Three-index conditions on a few orbitals: Be₂⁺ at 3.3 Å, (3e, 8o)

The bond is stretched from 2.25 to 3.3 Å. H is the Coulomb Hamiltonian of 3 electrons in the 8 natural orbitals of a ²B₁u CASSCF/cc-pVDZ solution, with 2 inner orbitals (1 ag, 1 b₁u) kept full. This finite model is defined by its integrals in double precision, and its lower bounds say nothing about the continuum.

Orbitals (D2h labels; main atomic weights):
1 (ag): σ; Be 2s 97%
2 (b₁u): σ*; Be 2s 97%
3 (ag): σ; Be 2p 92%
4 (b₂u), 5 (b₃u): π; Be 2p 96%
6 (b₂g), 7 (b₃g): π*; Be 2p 97%
8 (b₁u): σ*; Be 2p 93%

The determinant Φ with occupations |21000000⟩ and unpaired spins up lies at −28.8720 hartree. E is H's lowest doublet eigenvalue, in millihartree (mEh) from there, and −E will be called the correlation energy. On which orbitals must T1 and T2′ be imposed to mend the DQG lower bound?

Energy bounds are rounded outwards (lower ones down, upper ones up). The gaps and percentages that follow come from the printed numbers, and are rounded up where marked ≤.

⟨H⟩ is linear in the one- and two-electron density matrices (the moments), so its minimum under conditions that every state obeys is a lower bound, here certified in interval arithmetic. The minimizing moments are called the optimum. With annihilators a, occupations n = a†a and their total N, ⟨B†B⟩ ≥ 0 for any linear combination B of monomials aa (D), a†a† (Q) or a†a (G). For aaa (T1) or a†aa (T2), the three-electron terms cancel in ⟨B†B + BB†⟩ ≥ 0. T2′ is ⟨B†B + CC†⟩ ≥ 0, where C is of type a†aa and B adds single annihilators to it. With S_z = S = 1/2, the sum rules are ⟨X(N↑ − 2)⟩ = ⟨X(N↓ − 1)⟩ = ⟨XS₊⟩ = 0 for X = 1 or a†a.

Full CI (26 ²B₁u functions) gives a state Ψ with the leading weights |21000000⟩ 0.884, |11100000⟩ 0.046, |01200000⟩ 0.017, |10001100⟩ 0.011, |10010010⟩ 0.011, |01020000⟩ 0.0083 and occupations 1.839, 0.974, 0.085, 0.028, 0.028, 0.018, 0.018, 0.011. Ψ proves E ≤ −54.4224 and is numerically exact, so a lower bound's gap to that is its own slack. DQG gives E ≥ −54.921 in 0.4 s, a gap of 0.4986 mEh, or 0.92% of the correlation energy.

Restricted to k orbitals, T1 and T2′ are matrices with one row for each operator, or C(2k,3) + 2k C(2k,2) + 2k rows. The DQG optimum, with (uncertified) occupations 1.834, 0.973, 0.084, 0.030, 0.030, 0.018, 0.018, 0.014, violates them by over 10⁻⁵ on 3 of the 28 pairs, 20 of the 56 triples and 50 of the 70 quadruples of orbitals. An eigenvalue is the least value of a condition's mean square over B with coefficients of norm 1. Each line below adds the conditions on one of the most violated sets to DQG, or on all sets of a size at once, as separate matrices.
orbitals | rows | lowest eigenvalue | E ≥ | DQG gap closed
{2,8} | 32 | −0.0020 | −54.866 | 11%
{4,7} | 32 | −0.00037 | −54.916 | 1.0%
{1,2,8} | 116 | −0.0021 | −54.856 | 13%
{2,3,8} | 116 | −0.0021 | −54.853 | 14%
{2,4,8} | 116 | −0.0020 | −54.866 | 11%
{1,2,3,8} | 288 | −0.0032 | −54.643 | 56%
{1,2,4,8} | 288 | −0.0021 | −54.855 | 13%
{1,2,5,8} | 288 | −0.0021 | −54.855 | 13%
{1,2,6,8} | 288 | −0.0021 | −54.856 | 13%
all pairs | 896 | – | −54.863 | 12%
all triples | 6496 | – | −54.777 | 29%

Now grow the best of those quadruples, 1 [σ], 2 [σ*], 3 [σ] and 8 [σ*], by adding each time the orbital that exposes the lowest eigenvalue. The DQG optimum violates T2′ on the set. For B = a†₈↓a₈↑a₂↑ (braces are anticommutators), {B†, B} = n₂↑n₈↑(1−n₈↓) + (1−n₂↑)(1−n₈↑)n₈↓ = n₈↓ + n₂↑n₈↑ − n₂↑n₈↓ − n₈↑n₈↓ has the mean 0.0012 in Ψ, but −0.0010 in that optimum. With 288 rows on {1,2,3,8} (0.6 s), E ≥ −54.643: 56% of the DQG gap is closed.

Adding orbital 4, 5, 6 or 7 would expose an eigenvalue of −0.00024, −0.00024, −0.00020 or −0.00020, so 4 [π] is next. The previous optimum violates T2′ on the enlarged set. Take B₁ = a†₁↓a₄↑a₃↑, B₂ = a†₄↓a₃↑a₁↑, B₃ = a†₂↓a₄↑a₂↑ and B₄ = a†₈↓a₄↑a₂↑, with {B₂†, B₃} = {B₂†, B₄} = 0.
rounded mean of | Ψ | optimum
{B₁†, B₁} = (1−n₁↓)n₃↑n₄↑ + n₁↓(1−n₃↑)(1−n₄↑) = n₁↓ − n₁↓n₃↑ − n₁↓n₄↑ + n₃↑n₄↑ | 0.88446 | 0.88308
{B₂†, B₂} = n₁↑n₃↑(1−n₄↓) + (1−n₁↑)(1−n₃↑)n₄↓ | 0.03960 | 0.03987
{B₃†, B₃} = n₂↑(1−n₂↓)n₄↑ + (1−n₂↑)n₂↓(1−n₄↑) | 0.03901 | 0.03912
{B₄†, B₄} = n₂↑n₄↑(1−n₈↓) + (1−n₂↑)(1−n₄↑)n₈↓ | 0.00891 | 0.00910
{B₁†, B₂} = [n₃↑ + (1−n₃↑)]a†₄↑a†₄↓a₁↓a₁↑ = a†₄↑a†₄↓a₁↓a₁↑ | −0.08587 | −0.08774
{B₁†, B₃} = −[n₄↑ + (1−n₄↑)]a†₂↓a†₃↑a₂↑a₁↓ = −a†₂↓a†₃↑a₂↑a₁↓ | 0.16465 | 0.16427
{B₁†, B₄} = [n₄↑ + (1−n₄↑)]a†₃↑a†₈↓a₂↑a₁↓ = a†₃↑a†₈↓a₂↑a₁↓ | 0.02256 | 0.02211
{B₃†, B₄} = −[n₂↑n₄↑ − (1−n₂↑)(1−n₄↑)]a†₈↓a₂↓ = (1 − n₂↑ − n₄↑)a†₈↓a₂↓ | 0.00420 | 0.00413
For B = 4B₁ + 9B₂ − 16B₃ − 2B₄, the last column gives ⟨B†B + BB†⟩ = 16×0.88308 + 81×0.03987 + 256×0.03912 + 4×0.00910 − 72×0.08774 − 128×0.16427 − 16×0.02211 + 64×0.00413 = −0.02341, against 0.03116 in Ψ. With 580 rows on {1,2,3,4,8} (1 s), E ≥ −54.631: 58% of the DQG gap is closed.

Adding orbital 5, 6 or 7 would expose an eigenvalue of −0.00030, −0.00020 or −0.0012, so 7 [π*] is next. The previous optimum violates T2′ on the enlarged set. Take B₁ = a†₇↓a₄↑a₂↑ and B₂ = a†₄↓a₇↑a₂↑.
rounded mean of | Ψ | optimum
{B₁†, B₁} = n₂↑n₄↑(1−n₇↓) + (1−n₂↑)(1−n₄↑)n₇↓ = n₇↓ + n₂↑n₄↑ − n₂↑n₇↓ − n₄↑n₇↓ | 0.00840 | 0.00867
{B₂†, B₂} = n₂↑(1−n₄↓)n₇↑ + (1−n₂↑)n₄↓(1−n₇↑) | 0.00300 | 0.00251
{B₁†, B₂} = −[n₂↑ + (1−n₂↑)]a†₄↑a†₄↓a₇↓a₇↑ = −a†₄↑a†₄↓a₇↓a₇↑ | −0.00501 | −0.00500
In the last column the cross term's size exceeds the Cauchy–Schwarz limit √(0.00867×0.00251) = 0.00466. For B = B₁ + 2B₂, ⟨B†B + BB†⟩ = 0.00867 + 4×0.00251 − 4×0.00500 = −0.00129, against 0.00036 in Ψ. With 1,024 rows on {1,2,3,4,7,8} (1.7 s), E ≥ −54.5412: 76% of the DQG gap is closed.

Adding orbital 5 or 6 would expose an eigenvalue of −0.00033 or −0.00032, so 5 [π] is next. The previous optimum violates T2′ on the enlarged set. Take B₁ = a†₁↓a₅↑a₃↑, B₂ = a†₅↓a₃↑a₁↑ and B₃ = a†₂↓a₅↑a₂↑, with {B₂†, B₃} = 0.
rounded mean of | Ψ | optimum
{B₁†, B₁} = (1−n₁↓)n₃↑n₅↑ + n₁↓(1−n₃↑)(1−n₅↑) = n₁↓ − n₁↓n₃↑ − n₁↓n₅↑ + n₃↑n₅↑ | 0.88446 | 0.88351
{B₂†, B₂} = n₁↑n₃↑(1−n₅↓) + (1−n₁↑)(1−n₃↑)n₅↓ | 0.03960 | 0.03984
{B₃†, B₃} = n₂↑(1−n₂↓)n₅↑ + (1−n₂↑)n₂↓(1−n₅↑) | 0.03901 | 0.03885
{B₁†, B₂} = [n₃↑ + (1−n₃↑)]a†₅↑a†₅↓a₁↓a₁↑ = a†₅↑a†₅↓a₁↓a₁↑ | −0.08587 | −0.08743
{B₁†, B₃} = −[n₅↑ + (1−n₅↑)]a†₂↓a†₃↑a₂↑a₁↓ = −a†₂↓a†₃↑a₂↑a₁↓ | 0.16465 | 0.16440
For B = 3B₁ + 7B₂ − 13B₃, the last column gives ⟨B†B + BB†⟩ = 9×0.88351 + 49×0.03984 + 169×0.03885 − 42×0.08743 − 78×0.16440 = −0.02586, against 0.04399 in Ψ. With 1,652 rows on {1,2,3,4,5,7,8} (2.5 s), E ≥ −54.5177: 81% of the DQG gap is closed.

Orbital 6 [π*] comes last. The previous optimum violates T2′ on the enlarged set. Take B₁ = a†₆↓a₅↑a₂↑ and B₂ = a†₅↓a₆↑a₂↑.
rounded mean of | Ψ | optimum
{B₁†, B₁} = n₂↑n₅↑(1−n₆↓) + (1−n₂↑)(1−n₅↑)n₆↓ = n₆↓ + n₂↑n₅↑ − n₂↑n₆↓ − n₅↑n₆↓ | 0.00840 | 0.00869
{B₂†, B₂} = n₂↑(1−n₅↓)n₆↑ + (1−n₂↑)n₅↓(1−n₆↑) | 0.00300 | 0.00260
{B₁†, B₂} = −[n₂↑ + (1−n₂↑)]a†₅↑a†₅↓a₆↓a₆↑ = −a†₅↑a†₅↓a₆↓a₆↑ | −0.00501 | −0.00503
In the last column the cross term's size exceeds the Cauchy–Schwarz limit √(0.00869×0.00260) = 0.00475. For B = B₁ + 2B₂, ⟨B†B + BB†⟩ = 0.00869 + 4×0.00260 − 4×0.00503 = −0.00103, against 0.00036 in Ψ. With 2,496 rows on {1,2,3,4,5,6,7,8} (3.6 s), E ≥ −54.4226: 99.96% of the DQG gap is closed, and 0.0002 mEh (≤ 0.00037% of the correlation energy) is left.

Leaving one orbital out loses part of the full gain, from DQG to T1 and T2′ on all orbitals:
orbital | occupation in Ψ | E ≥ | share of the full gain lost
1 [σ] | 1.839 | −54.755 | 67%
2 [σ*] | 0.974 | −54.786 | 73%
3 [σ] | 0.085 | −54.623 | 40%
4 [π] | 0.028 | −54.5157 | 19%
5 [π] | 0.028 | −54.5157 | 19%
6 [π*] | 0.018 | −54.5177 | 19%
7 [π*] | 0.018 | −54.5177 | 19%
8 [σ*] | 0.011 | −54.5866 | 33%

So 4 of the 8 orbitals, with 12% of the rows, bring 56% of what all 8 gain.